Concavity in a coupling for the quantum dimer model on a graph of eight sites and twelve bonds

The bonds ⟨ij⟩ are 1–2, 1–3, 2–3, 2–4, 3–4, 3–5, 4–6, 5–6, 5–7, 6–7, 6–8, 7–8. The states are the coverings of all sites by disjoint bonds. Each way of re-pairing two dimers has amplitude −t, and adds v to the energy of the covering that allows it. Bound the lowest eigenvalue E(v) over the whole range given, and at its midpoint the ground-state mean O of dH/dv, which is the number of possible re-pairings.
  (a) t = 1; 3 ≤ v ≤ 7
  (b) t = 2; −3 ≤ v ≤ 1
  (c) t = 1; 0 ≤ v ≤ 4
  (d) t = 1; −3 ≤ v ≤ 1

Bounds are rounded outwards (lower ones down, upper ones up). Percentages come from the rounded numbers as printed.

(a) No off-diagonal element is positive, so by Perron–Frobenius some ground state is nonnegative and has every symmetry. Up to the site permutation (1 8)(2 7)(3 6)(4 5), the amplitudes (with their weights) are ψ₁ on [1–2 3–4 5–6 7–8] (1), ψ₂ on [1–2 3–4 5–7 6–8] (2), ψ₃ on [1–2 3–5 4–6 7–8] (1), ψ₄ on [1–3 2–4 5–7 6–8] (1). The weight w counts the configurations that share an amplitude. H is symmetric for the squared norm Σ wψ², and ⟨H⟩ = Σ wψ(Hψ)/Σ wψ². On the amplitudes, H acts as
  (Hψ)₁ = 3vψ₁ − 2ψ₂ − ψ₃
  (Hψ)₂ = −ψ₁ + 2vψ₂ − ψ₄
  (Hψ)₃ = −ψ₁ + vψ₃
  (Hψ)₄ = −2ψ₂ + 2vψ₄

For any positive ψ, the lowest level is a weighted average of the entry-by-entry ratios Hψ/ψ, as the overlap of ψ with that nonnegative ground state shows. So the least ratio is a lower bound (Barta). Barta's bound at the two ends:
  at v = 3, ψ = (7, 3, 37, 2) gives Hψ = (20, 9, 104, 6) and E ≥ 104/37 ≥ 2.81
  at v = 7, ψ = (4, 1, 54, 1) gives Hψ = (28, 9, 374, 12) and E ≥ 187/27 ≥ 6.92
A minimum of linear functions is concave, so in between E lies above the chord through these bounds: E ≥ −0.2725 + 1.0275v.

The trial state (1, 0, 10, 0) gives
  E ≤ [−10 − 10 + (3 + 100)v]/(1 + 100) = (−20 + 103v)/101,
so 4.865 ≤ E(5) ≤ 4.91. The midpoint's ground state is a trial state at both ends, so E(midpoint ± s) ≤ E(midpoint) ± sO. Thus (6.92 − 4.91)/2 ≤ O ≤ (4.91 − 2.81)/2, or 1.005 ≤ O ≤ 1.050. Numerically (uncertified) E(5) ≈ 4.897 and O ≈ 1.022, so the range is 4.4% of |O|.

(b) Now
  (Hψ)₁ = 3vψ₁ − 4ψ₂ − 2ψ₃
  (Hψ)₂ = −2ψ₁ + 2vψ₂ − 2ψ₄
  (Hψ)₃ = −2ψ₁ + vψ₃
  (Hψ)₄ = −4ψ₂ + 2vψ₄

Barta's bound at the two ends:
  at v = −3, ψ = (38, 19, 9, 14) gives Hψ = (−436, −218, −103, −160) and E ≥ −218/19 ≥ −11.48
  at v = 1, ψ = (52, 49, 34, 48) gives Hψ = (−108, −102, −70, −100) and E ≥ −25/12 ≥ −2.09
The chord gives E ≥ −4.4375 + 2.3475v.

The trial state (14, 10, 5, 9) gives
  E ≤ [−700 − 920 − 140 − 360 + (588 + 400 + 25 + 162)v]/(196 + 200 + 25 + 81) = (−2120 + 1175v)/502,
so −6.785 ≤ E(−1) ≤ −6.56. The ends then give (−2.09 + 6.56)/2 ≤ O ≤ (−6.56 + 11.48)/2, or 2.235 ≤ O ≤ 2.460. Numerically E(−1) ≈ −6.564 and O ≈ 2.344, so the range is 9.6% of |O|.

(c) Now
  (Hψ)₁ = 3vψ₁ − 2ψ₂ − ψ₃
  (Hψ)₂ = −ψ₁ + 2vψ₂ − ψ₄
  (Hψ)₃ = −ψ₁ + vψ₃
  (Hψ)₄ = −2ψ₂ + 2vψ₄

Barta's bound at the two ends:
  at v = 0, ψ = (36, 30, 17, 28) gives Hψ = (−77, −64, −36, −60) and E ≥ −15/7 ≥ −2.15
  at v = 4, ψ = (7, 2, 52, 1) gives Hψ = (28, 8, 201, 4) and E ≥ 201/52 ≥ 3.86
The chord gives E ≥ −2.15 + 1.5025v.

The trial state (3, 2, 9, 2) gives
  E ≤ [−39 − 20 − 27 − 8 + (27 + 16 + 81 + 8)v]/(9 + 8 + 81 + 4) = (−94 + 132v)/102,
so 0.855 ≤ E(2) ≤ 1.67. The ends then give (3.86 − 1.67)/2 ≤ O ≤ (1.67 + 2.15)/2, or 1.095 ≤ O ≤ 1.910. Numerically E(2) ≈ 1.665 and O ≈ 1.292, so the range is 63% of |O|.

(d) Now
  (Hψ)₁ = 3vψ₁ − 2ψ₂ − ψ₃
  (Hψ)₂ = −ψ₁ + 2vψ₂ − ψ₄
  (Hψ)₃ = −ψ₁ + vψ₃
  (Hψ)₄ = −2ψ₂ + 2vψ₄

Barta's bound at the two ends:
  at v = −3, ψ = (54, 17, 8, 9) gives Hψ = (−528, −165, −78, −88) and E ≥ −88/9 ≥ −9.78
  at v = 1, ψ = (1, 1, 1, 1) gives Hψ = (0, 0, 0, 0) and E ≥ 0
The chord gives E ≥ −2.445 + 2.445v.

The trial state (10, 6, 3, 5) gives
  E ≤ [−150 − 180 − 30 − 60 + (300 + 144 + 9 + 50)v]/(100 + 72 + 9 + 25) = (−420 + 503v)/206,
so −4.890 ≤ E(−1) ≤ −4.48. The ends then give (4.48)/2 ≤ O ≤ (−4.48 + 9.78)/2, or 2.240 ≤ O ≤ 2.650. Numerically E(−1) ≈ −4.481 and O ≈ 2.453, so the range is 17% of |O|.